Certified correlations of the spin-½ XXZ J₁–J₂ chain with a field along x

Each site n ∈ ℤ has a spin Sₙ of length ½ (ħ = 1), and

H = Σₙ [SˣₙSˣₙ₊₁ + SʸₙSʸₙ₊₁ + 2 SᶻₙSᶻₙ₊₁ + 0.5 (SˣₙSˣₙ₊₂ + SʸₙSʸₙ₊₂) + SᶻₙSᶻₙ₊₂ − 0.5 Sˣₙ].

Bound the mean of O = SˣₙSˣₙ₊₁ + SʸₙSʸₙ₊₁, averaged over n, in every ground state, and then other correlations.

Bounds are rounded outwards (lower ones down, upper ones up). Widths come from the printed bounds.

The spectrum of O runs from −0.5 to 0.5. A matrix-product state of bond dimension χ = 48 has energy at most U = −0.5071 per site. A ground state of H is a trial state for H + tΣₙO, so if that operator's energy is at least L(t), then t⟨O⟩ ≥ L(t) − U.

For t = 1, that operator is the sum of the translates of

K = Sˣ₁Sˣ₂ + Sʸ₁Sʸ₂ + Sˣ₂Sˣ₃ + Sʸ₂Sʸ₃ + Sᶻ₁Sᶻ₂ + Sᶻ₂Sᶻ₃ + 0.5 (Sˣ₁Sˣ₃ + Sʸ₁Sʸ₃) + Sᶻ₁Sᶻ₃ − 0.09 Sˣ₁ − 0.32 Sˣ₂ − 0.09 Sˣ₃.

The lowest of the 8 levels of K is −0.8535. So ⟨O⟩ ≥ (−0.854 + 0.5071)/1 ≥ −0.347.

For t = −1, take

K = Sᶻ₁Sᶻ₂ + Sᶻ₂Sᶻ₃ + 0.5 (Sˣ₁Sˣ₃ + Sʸ₁Sʸ₃) + Sᶻ₁Sᶻ₃ − 0.25 Sˣ₁ − 0.25 Sˣ₃.

The lowest of the 8 levels of K is −0.5. So ⟨O⟩ ≤ (−0.5 + 0.5071)/(−1) ≤ −0.007.

Averaged over translations, any state's density matrix on S₁…S₆ has equal marginals on its first and last five spins. Minimizing the energy over all such matrices, at round values of t picked with hindsight from the optimization below, gives:

t | L(t) | ⟨O⟩
−0.2 | −0.4667 | ≤ −0.202
−0.1 | −0.4850 | ≤ −0.221
−0.05 | −0.4988 | ≤ −0.166
0.2 | −0.5702 | ≥ −0.316
0.5 | −0.660 | ≥ −0.306
1 | −0.814 | ≥ −0.307

With t optimized for each side, and shown rounded, the interval closes as follows. Each row rests on separate certificates, which are not printed. Widths are fractions of the operator's spectral range.

cluster | L(0) | best t (lower, upper) | ⟨O⟩ | width | time
S₁S₂S₃ | −0.584 | 0.77, −0.525 | −0.343 to −0.013 | 33% | 0.02 s
S₁…S₄ | −0.520 | 0.84, −0.0717 | −0.337 to −0.098 | 24% | 0.03 s
S₁…S₅ | −0.5155 | 0.91, −0.139 | −0.313 to −0.217 | 9.6% | 0.06 s
S₁…S₆ | −0.5128 | 0.59, −0.115 | −0.305 to −0.228 | 7.7% | 0.2 s

Without any U, S₁…S₆ allows −0.334 to 0.334; with U = −0.337 (χ = 1), −0.334 to 0.056; with U = −0.49999 (χ = 2), −0.314 to −0.166; with U = −0.5054 (χ = 4), −0.307 to −0.213.

The same method bounds other means. The last two columns, from the density matrix that gives L(0) and from the trial state, are uncertified.

operator | spectral range | proved on S₁…S₆ | width | at L(0) | trial state
SˣₙSˣₙ₊₁ + SʸₙSʸₙ₊₁ | 1 | −0.305 to −0.228 | 7.7% | −0.281 | −0.264
SᶻₙSᶻₙ₊₁ | 0.5 | −0.164 to −0.114 | 10% | −0.144 | −0.136
SˣₙSˣₙ₊₂ + SʸₙSʸₙ₊₂ | 1 | −0.028 to 0.125 | 15% | 0.087 | 0.054
SᶻₙSᶻₙ₊₂ | 0.5 | −0.015 to 0.084 | 20% | 0.046 | 0.030
Sˣₙ | 1 | 0.021 to 0.104 | 8.3% | 0.066 | 0.056
SˣₙSˣₙ₊₁ | 0.5 | −0.158 to −0.112 | 9.2% | −0.140 | −0.131
SʸₙSʸₙ₊₁ | 0.5 | −0.159 to −0.113 | 9.2% | −0.141 | −0.133
SˣₙSˣₙ₊₂ | 0.5 | −0.017 to 0.069 | 17% | 0.041 | 0.025
SʸₙSʸₙ₊₂ | 0.5 | −0.014 to 0.077 | 18% | 0.046 | 0.029

The signs of ⟨SˣₙSˣₙ₊₂ + SʸₙSʸₙ₊₂⟩, ⟨SᶻₙSᶻₙ₊₂⟩, ⟨SˣₙSˣₙ₊₂⟩ and ⟨SʸₙSʸₙ₊₂⟩ stay open.